Levels of the one-dimensional well (1 + 3x)/(1 + x²)⁴, from integrals of the potential

On the whole line, H = −d²/dx² − g v(x), with v = (1 + 3x)/(1 + x²)⁴. Write its levels as −κ², with κ₁ > κ₂ > …. Bound κ₁ for g = 1.2, 4, 8.7, 15, 30 and 80, using only integrals of v and its derivatives. Relative errors are in brackets.

Bounds are rounded outwards (lower ones down, upper ones up). Percentages come from the printed numbers.

The Faddeev–Zakharov trace identities say that Σκ = I₁ + m₀, Σκ³ = I₃ − 3m₂, Σκ⁵ = I₅ + 5m₄ and Σκ⁷ = I₇ − 7m₆. The I are the Korteweg–de Vries integrals below, and mₙ = −∫₀^∞ kⁿ ln|t(k)| dk/π, where t is the transmission amplitude. Since |t| ≤ 1, the mₙ are moments of a positive measure, and dropping them gives bounds that alternate in direction.

Here v′ = −(−3 + 8x + 21x²)/(1 + x²)⁵ and v″ = 8(−1 − 9x + 9x² + 21x³)/(1 + x²)⁶. Over the whole line, and enclosed in interval arithmetic,
∫v = 5π/16 ≈ 0.9817477
∫v² = 363π/1024 ≈ 1.113670
∫v³ = 12597π/32768 ≈ 1.207722
∫v⁴ = 7689015π/16777216 ≈ 1.439795
∫v′² = 1001π/512 ≈ 6.142059
∫vv′² = 676039π/524288 ≈ 4.0509017
∫v″² = 30225π/1024 ≈ 92.72914

I₁ = (1/4)∫gv ≈ 0.2454369g
I₃ = (3/16)∫g²v² ≈ 0.2088131g²
I₅ = (5/32)∫(g³v³ − g²v′²/2) ≈ 0.1887066g³ − 0.4798484g²
I₇ = (35/256)∫(g⁴v⁴ − 2g³vv′² + g²v″²/5) ≈ 0.1968470g⁴ − 1.107668g³ + 2.535562g²

For g ≤ 8.7 there is exactly one level: I₁ > 0 requires one, a wall at x = 0.4 removes at most one, and a validated node count finds none on either side of it. So κ₁ lies above I₁ and I₅^(1/5) (if I₅ > 0), and below I₃^(1/3) and I₇^(1/7). Cauchy–Schwarz does better: m₂² ≤ m₀m₄ raises the lower bound, and m₄² ≤ m₂m₆ lowers the upper one. Errors are measured from the middle of the node count's interval.
- g = 1.2: the four integrals are about 0.294524, 0.300691, −0.364897 and 2.14534. So κ₁ is above 0.294 (45%), and below 0.670 (26%) and 1.116 (110%). Cauchy–Schwarz leaves 0.383 (28%) to 0.606 (14%), and node counting gives 0.5311 < κ₁ < 0.5312.
- g = 4: the four integrals are about 0.981748, 3.34101, 4.39965 and 20.0711. So κ₁ is above 0.98 (31%) and 1.344 (5.6%), and below 1.495 (5.1%) and 1.54 (8.2%). Cauchy–Schwarz leaves 1.383 (2.8%) to 1.440 (1.2%), and node counting gives 1.4230 < κ₁ < 1.4231.
- g = 8.7: the four integrals are about 2.13530, 15.8051, 87.9441 and 590.246. So κ₁ is above 2.13 (14%) and 2.448 (0.85%), and below 2.510 (1.7%) and 2.489 (0.81%). Cauchy–Schwarz leaves 2.457 (0.49%) to 2.4728 (0.15%), and node counting gives 2.46907 < κ₁ < 2.46908.

With any number of levels, κ₁³ ≤ I₃, κ₁⁷ ≤ I₇ and κ₁² ≥ I₅/I₃. If κ₁³ has to exceed I₃/2, then κ₁⁵ + (I₃ − κ₁³)^(5/3) ≥ I₅ is stronger.
- g = 15: the four integrals are about 3.68155, 46.9829, 528.919 and 6797.50. So κ₁ is below 3.609 (2.5%) and 3.5276 (0.23%), and above 3.35 (4.8%) and 3.488 (0.89%). As I₁ exceeds the best upper bound, there are at least two levels. Node counting gives 3.51948 < κ₁ < 3.51949, and numerically κ ≈ 3.519 and 1.052, whose cubes make up 95% of I₃.
- g = 30: the four integrals are about 7.36311, 187.932, 4663.21 and 131821. So κ₁ is below 5.73 (6.7%) and 5.388 (0.30%), and above 4.98 (7.3%) and 5.313 (1.1%). As I₁ exceeds the best upper bound, there are at least two levels. Node counting gives 5.3718 < κ₁ < 5.3719, and numerically κ ≈ 5.372, 2.994 and 0.2674, whose cubes make up 97% of I₃.
- g = 80: the four integrals are about 19.6350, 1336.40, 93546.7 and 7511950. So κ₁ is below 11.02 (17%) and 9.60 (2.0%), and above 8.36 (11%). As I₁ exceeds twice the best upper bound, there are at least three levels. Node counting gives 9.411 < κ₁ < 9.412, and numerically κ ≈ 9.412, 7.101, 4.655 and 1.980, whose cubes make up 97% of I₃.